An expectation value from energy bounds for a particle on the 4-sphere

(a) A particle on the unit 4-sphere has H = −∇² + V with V = −cos²θ (ħ²/2m = 1), where θ is the angle from a pole. E₀ is its lowest energy. Enclose ⟨cos²θ⟩₀, the average in the eigenstate of energy E₀.
(b) As in (a), with V = −2 cos²θ.
(c) As in (a), with V = −16 cos²θ.

Bounds are rounded outwards (lower ones down, upper ones up). Gaps and percentages come from the rounded numbers as printed.

(a) The ground state has no node, so work among functions of θ alone. Here ∇²ψ = ψ″ + 3ψ′ cot θ, with weight sin³θ. With c = cos θ ∈ [−1, 1], V = −c².

If H + λO ≥ e, then E₀ + λ⟨O⟩₀ ≥ e. With an upper bound on E₀, each sign of λ bounds ⟨O⟩₀ from one side. Here O = c². Take ψ = 1 + c²/8, so that ψ′ = −(c/4) sin θ. Averaging over the normalized measure, ⟨cⁿ⁺²⟩/⟨cⁿ⟩ = (n + 1)/(n + 5) and odd moments vanish, so ⟨c²⟩ = 1/5, ⟨c⁴⟩ = 3/35 and ⟨c⁶⟩ = 1/21. Then
  norm = ⟨c⁴/64 + c²/4 + 1⟩ = 3/2240 + 1/20 + 1 = 471/448
  kinetic = ⟨−c⁴/16 + c²/16⟩ = −3/560 + 1/80 = 1/140
  potential = ⟨−c⁶/64 − c⁴/4 − c²⟩ = −1/1344 − 3/140 − 1/5 = −1493/6720
and E₀ ≤ (1/140 − 1493/6720)/(471/448) = −289/1413 < −0.2045. That decimal is used below.

For real W(θ), integrating ‖ψ′ + Wψ‖² by parts gives H = A†A + U, with A = d/dθ + W and U = V + div W − W², where div W = W′ + 3W cot θ. As A†A ≥ 0, H ≥ inf U, and a number lies under U if the difference can be written with no negative term.

With λ = 1/2, V becomes −c²/2. For W = (c/10) sin θ,
  div W = c²/2 − 1/10 and W² = c²/100 − c⁴/100
  U = c⁴/100 − c²/100 − 1/10
  U + 41/400 = c⁴/100 − c²/100 + 1/400 = (1/100)(c² − 1/2)² ≥ 0
so H + (1/2)O ≥ −41/400 = −0.1025. Hence ⟨O⟩₀ ≥ (−41/400 + 0.2045)/(1/2) = 51/250 = 0.204.

With λ = −1/4, V becomes −5c²/4. For W = (13c/50) sin θ,
  div W = 13c²/10 − 13/50 and W² = 169c²/2500 − 169c⁴/2500
  U = 169c⁴/2500 − 11c²/625 − 13/50
  U + 131/500 = 169c⁴/2500 − 11c²/625 + 1/500 = (121/3125)(c² − 5/22)² + 361c⁴/12500 ≥ 0
so H − (1/4)O ≥ −131/500 = −0.262. Hence ⟨O⟩₀ ≤ (−131/500 + 0.2045)/(−1/4) = 23/100 = 0.23.

So 0.2040 ≤ ⟨cos²θ⟩₀ ≤ 0.2300, a gap of 12% of the observable's standard deviation (0.220). Numerically (uncertified) ⟨cos²θ⟩₀ ≈ 0.20952. On the same scale the lower bound misses it by 2.5%, and the upper by 9.3%.

(b) With c = cos θ ∈ [−1, 1], V = −2c².

Take ψ = 1 + c²/6 + c⁴/30, so that ψ′ = (−2c³/15 − c/3) sin θ. Averaging over the normalized measure, ⟨cⁿ⁺²⟩/⟨cⁿ⟩ = (n + 1)/(n + 5) and odd moments vanish, so ⟨c²⟩ = 1/5, ⟨c⁴⟩ = 3/35, ⟨c⁶⟩ = 1/21, ⟨c⁸⟩ = 1/33 and ⟨c¹⁰⟩ = 3/143. Then
  norm = ⟨c⁸/900 + c⁶/90 + 17c⁴/180 + c²/3 + 1⟩ = 1/29700 + 1/1890 + 17/2100 + 1/15 + 1 = 414/385
  kinetic = ⟨−4c⁸/225 − 16c⁶/225 − c⁴/45 + c²/9⟩ = −4/7425 − 16/4725 − 1/525 + 1/45 = 284/17325
  potential = ⟨−c¹⁰/450 − c⁸/45 − 17c⁶/90 − 2c⁴/3 − 2c²⟩ = −1/21450 − 1/1485 − 17/1890 − 2/35 − 2/5 = −105148/225225
and E₀ ≤ (284/17325 − 105148/225225)/(414/385) < −0.4189. That decimal is used below.

With λ = 1/2, V becomes −3c²/2. For W = (5c/16) sin θ,
  div W = 25c²/16 − 5/16 and W² = 25c²/256 − 25c⁴/256
  U = 25c⁴/256 − 9c²/256 − 5/16
  U + 81/256 = 25c⁴/256 − 9c²/256 + 1/256 = (25/256)(c² − 1/5)² + c²/256 ≥ 0
so H + (1/2)O ≥ −81/256 > −0.317. Hence ⟨O⟩₀ ≥ (−81/256 + 0.4189)/(1/2) = 16399/80000 > 0.204.

With λ = −1/2, V becomes −5c²/2. For W = (13c/25) sin θ,
  div W = 13c²/5 − 13/25 and W² = 169c²/625 − 169c⁴/625
  U = 169c⁴/625 − 213c²/1250 − 13/25
  U + 1371/2500 = 169c⁴/625 − 213c²/1250 + 71/2500 = (639/2500)(c² − 1/3)² + 37c⁴/2500 ≥ 0
so H − (1/2)O ≥ −1371/2500 > −0.549. Hence ⟨O⟩₀ ≤ (−1371/2500 + 0.4189)/(−1/2) = 259/1000 = 0.259.

So 0.204 ≤ ⟨cos²θ⟩₀ ≤ 0.259, a gap of 24% of the observable's standard deviation (0.225). Numerically (uncertified) ⟨cos²θ⟩₀ ≈ 0.2198. On the same scale the lower bound misses it by 7.0%, and the upper by 17%.

(c) With c = cos θ ∈ [−1, 1], V = −16c².

Take ψ = 1 + 2c² + 11c⁴/4, so that ψ′ = (−11c³ − 4c) sin θ. Averaging over the normalized measure, ⟨cⁿ⁺²⟩/⟨cⁿ⟩ = (n + 1)/(n + 5) and odd moments vanish, so ⟨c²⟩ = 1/5, ⟨c⁴⟩ = 3/35, ⟨c⁶⟩ = 1/21, ⟨c⁸⟩ = 1/33 and ⟨c¹⁰⟩ = 3/143. Then
  norm = ⟨121c⁸/16 + 11c⁶ + 19c⁴/2 + 4c² + 1⟩ = 11/48 + 11/21 + 57/70 + 4/5 + 1 = 5657/1680
  kinetic = ⟨−121c⁸ + 33c⁶ + 72c⁴ + 16c²⟩ = −11/3 + 11/7 + 216/35 + 16/5 = 764/105
  potential = ⟨−121c¹⁰ − 176c⁸ − 152c⁶ − 64c⁴ − 16c²⟩ = −33/13 − 16/3 − 152/21 − 192/35 − 16/5 = −10827/455
and E₀ ≤ (764/105 − 10827/455)/(5657/1680) < −4.905. That decimal is used below.

With λ = 6, V becomes −10c². For W = (5c/2 − 2c³/3) sin θ,
  div W = −14c⁴/3 + 29c²/2 − 5/2 and W² = −4c⁸/9 + 34c⁶/9 − 115c⁴/12 + 25c²/4
  U = 4c⁸/9 − 34c⁶/9 + 59c⁴/12 − 7c²/4 − 5/2
  U + 97/36 = 4c⁸/9 − 34c⁶/9 + 59c⁴/12 − 7c²/4 + 7/36 = (c² − 1/4)²(1 − c²)(28/9 − 4c²/9) + c²/36 ≥ 0
so H + 6O ≥ −97/36 > −2.695. Hence ⟨O⟩₀ ≥ (−97/36 + 4.905)/6 = 3979/10800 > 0.368.

With λ = −6, V becomes −22c². For W = (5c − 3c³/2) sin θ,
  div W = −21c⁴/2 + 59c²/2 − 5 and W² = −9c⁸/4 + 69c⁶/4 − 40c⁴ + 25c²
  U = 9c⁸/4 − 69c⁶/4 + 59c⁴/2 − 35c²/2 − 5
  U + 42/5 = 9c⁸/4 − 69c⁶/4 + 59c⁴/2 − 35c²/2 + 17/5 = (c² − 1/2)²[(1 − c²)(51/4 − 9c²/4) + 1/4] + (15/16)(c² − 2/5)² ≥ 0
so H − 6O ≥ −42/5 = −8.4. Hence ⟨O⟩₀ ≤ (−42/5 + 4.905)/(−6) = 233/400 < 0.583.

So 0.368 ≤ ⟨cos²θ⟩₀ ≤ 0.583, a gap of 78% of the observable's standard deviation (0.274). Numerically (uncertified) ⟨cos²θ⟩₀ ≈ 0.4395. On the same scale the lower bound misses it by 26%, and the upper by 52%.